Concavity in a coupling for the Ising model in a tilted field on a square

The bonds ⟨ij⟩ are 1–2, 1–4, 2–3, 3–4. With Pauli matrices, H = Σ J ZᵢZⱼ − Σ h Xᵢ − Σ b Zᵢ. Bound the lowest eigenvalue E(h) over the whole range given, and at its midpoint the ground-state mean O of dH/dh, which is −Σ Xᵢ.
  (a) J = −2; b = 3; 3 ≤ h ≤ 5
  (b) J = 1; b = 1; 1 ≤ h ≤ 5
  (c) J = −3; b = 2; 2 ≤ h ≤ 4
  (d) J = 1; b = 1; 1 ≤ h ≤ 3

Bounds are rounded outwards (lower ones down, upper ones up). Percentages come from the rounded numbers as printed.

(a) No off-diagonal element is positive, so by Perron–Frobenius some ground state is nonnegative and has every symmetry. Up to the site permutations (1 2 3 4) and (1 3), the amplitudes (with their weights) are ψ₁ on ↑↑↑↑ (1), ψ₂ on ↓↑↑↑ (4), ψ₃ on ↓↓↑↑ (4), ψ₄ on ↓↑↓↑ (2), ψ₅ on ↓↓↓↑ (4), ψ₆ on ↓↓↓↓ (1). The weight w counts the configurations that share an amplitude. H is symmetric for the squared norm Σ wψ², and ⟨H⟩ = Σ wψ(Hψ)/Σ wψ². On the amplitudes, H acts as
  (Hψ)₁ = −20ψ₁ − 4hψ₂
  (Hψ)₂ = −hψ₁ − 6ψ₂ − 2hψ₃ − hψ₄
  (Hψ)₃ = −2hψ₂ − 2hψ₅
  (Hψ)₄ = −2hψ₂ + 8ψ₄ − 2hψ₅
  (Hψ)₅ = −2hψ₃ − hψ₄ + 6ψ₅ − hψ₆
  (Hψ)₆ = −4hψ₅ + 4ψ₆

For any positive ψ, the lowest level is a weighted average of the entry-by-entry ratios Hψ/ψ, as the overlap of ψ with that nonnegative ground state shows. So the least ratio is a lower bound (Barta). Barta's bound at the two ends:
  at h = 3, ψ = (60, 13, 4, 3, 2, 1) gives Hψ = (−1356, −291, −90, −66, −24, −20) and E ≥ −113/5 = −22.6
  at h = 5, ψ = (49, 17, 8, 6, 4, 3) gives Hψ = (−1320, −457, −210, −162, −101, −68) and E ≥ −27
A minimum of linear functions is concave, so in between E lies above the chord through these bounds: E ≥ −16 − 2.2h.

The trial state (15, 4, 2, 1, 1, 0) gives
  E ≤ [−4500 − 384 + 16 + 24 + (−240 − 320 − 80 − 20 − 20)h]/(225 + 64 + 16 + 2 + 4) = (−4844 − 680h)/311,
so −24.800 ≤ E(4) ≤ −24.32. The midpoint's ground state is a trial state at both ends, so E(midpoint ± s) ≤ E(midpoint) ± sO. Thus (−27 + 24.32) ≤ O ≤ (−24.32 + 22.6), or −2.680 ≤ O ≤ −1.720. Numerically (uncertified) E(4) ≈ −24.464 and O ≈ −2.165, so the range is 44% of |O|.

(b) Now
  (Hψ)₁ = −4hψ₂
  (Hψ)₂ = −hψ₁ − 2ψ₂ − 2hψ₃ − hψ₄
  (Hψ)₃ = −2hψ₂ − 2hψ₅
  (Hψ)₄ = −2hψ₂ − 4ψ₄ − 2hψ₅
  (Hψ)₅ = −2hψ₃ − hψ₄ + 2ψ₅ − hψ₆
  (Hψ)₆ = −4hψ₅ + 8ψ₆

Barta's bound at the two ends:
  at h = 1, ψ = (24, 33, 17, 59, 13, 4) gives Hψ = (−132, −183, −92, −328, −71, −20) and E ≥ −328/59 ≥ −5.56
  at h = 5, ψ = (49, 50, 42, 52, 36, 26) gives Hψ = (−1000, −1025, −860, −1068, −738, −512) and E ≥ −267/13 ≥ −20.54
The chord gives E ≥ −1.815 − 3.745h.

The trial state (11, 12, 9, 13, 7, 4) gives
  E ≤ [−1152 − 1352 + 392 + 128 + (−528 − 2016 − 1368 − 988 − 980 − 112)h]/(121 + 576 + 324 + 338 + 196 + 16) = (−1984 − 5992h)/1571,
so −13.050 ≤ E(3) ≤ −12.7. The ends then give (−20.54 + 12.7)/2 ≤ O ≤ (−12.7 + 5.56)/2, or −3.920 ≤ O ≤ −3.570. Numerically E(3) ≈ −12.708 and O ≈ −3.825, so the range is 9.2% of |O|.

(c) Now
  (Hψ)₁ = −20ψ₁ − 4hψ₂
  (Hψ)₂ = −hψ₁ − 4ψ₂ − 2hψ₃ − hψ₄
  (Hψ)₃ = −2hψ₂ − 2hψ₅
  (Hψ)₄ = −2hψ₂ + 12ψ₄ − 2hψ₅
  (Hψ)₅ = −2hψ₃ − hψ₄ + 4ψ₅ − hψ₆
  (Hψ)₆ = −4hψ₅ − 4ψ₆

Barta's bound at the two ends:
  at h = 2, ψ = (31, 4, 1, 1, 1, 1) gives Hψ = (−652, −84, −20, −8, −4, −12) and E ≥ −652/31 ≥ −21.04
  at h = 4, ψ = (59, 15, 6, 4, 3, 3) gives Hψ = (−1420, −360, −144, −96, −64, −60) and E ≥ −1420/59 ≥ −24.07
The chord gives E ≥ −18.01 − 1.515h.

The trial state (15, 3, 1, 1, 0, 0) gives
  E ≤ [−4500 − 144 + 24 + (−180 − 216 − 24 − 12)h]/(225 + 36 + 4 + 2) = (−4620 − 432h)/267,
so −22.555 ≤ E(3) ≤ −22.15. The ends then give (−24.07 + 22.15) ≤ O ≤ (−22.15 + 21.04), or −1.920 ≤ O ≤ −1.110. Numerically E(3) ≈ −22.262 and O ≈ −1.514, so the range is 54% of |O|.

(d) Now
  (Hψ)₁ = −4hψ₂
  (Hψ)₂ = −hψ₁ − 2ψ₂ − 2hψ₃ − hψ₄
  (Hψ)₃ = −2hψ₂ − 2hψ₅
  (Hψ)₄ = −2hψ₂ − 4ψ₄ − 2hψ₅
  (Hψ)₅ = −2hψ₃ − hψ₄ + 2ψ₅ − hψ₆
  (Hψ)₆ = −4hψ₅ + 8ψ₆

Barta's bound at the two ends:
  at h = 1, ψ = (24, 33, 17, 59, 13, 4) gives Hψ = (−132, −183, −92, −328, −71, −20) and E ≥ −328/59 ≥ −5.56
  at h = 3, ψ = (51, 54, 41, 60, 33, 20) gives Hψ = (−648, −687, −522, −762, −420, −236) and E ≥ −522/41 ≥ −12.74
The chord gives E ≥ −1.97 − 3.59h.

The trial state (11, 12, 8, 15, 6, 3) gives
  E ≤ [−1152 − 1800 + 288 + 72 + (−528 − 2016 − 1152 − 1080 − 816 − 72)h]/(121 + 576 + 256 + 450 + 144 + 9) = (−2592 − 5664h)/1556,
so −9.150 ≤ E(2) ≤ −8.94. The ends then give (−12.74 + 8.94) ≤ O ≤ (−8.94 + 5.56), or −3.800 ≤ O ≤ −3.380. Numerically E(2) ≈ −8.949 and O ≈ −3.666, so the range is 11% of |O|.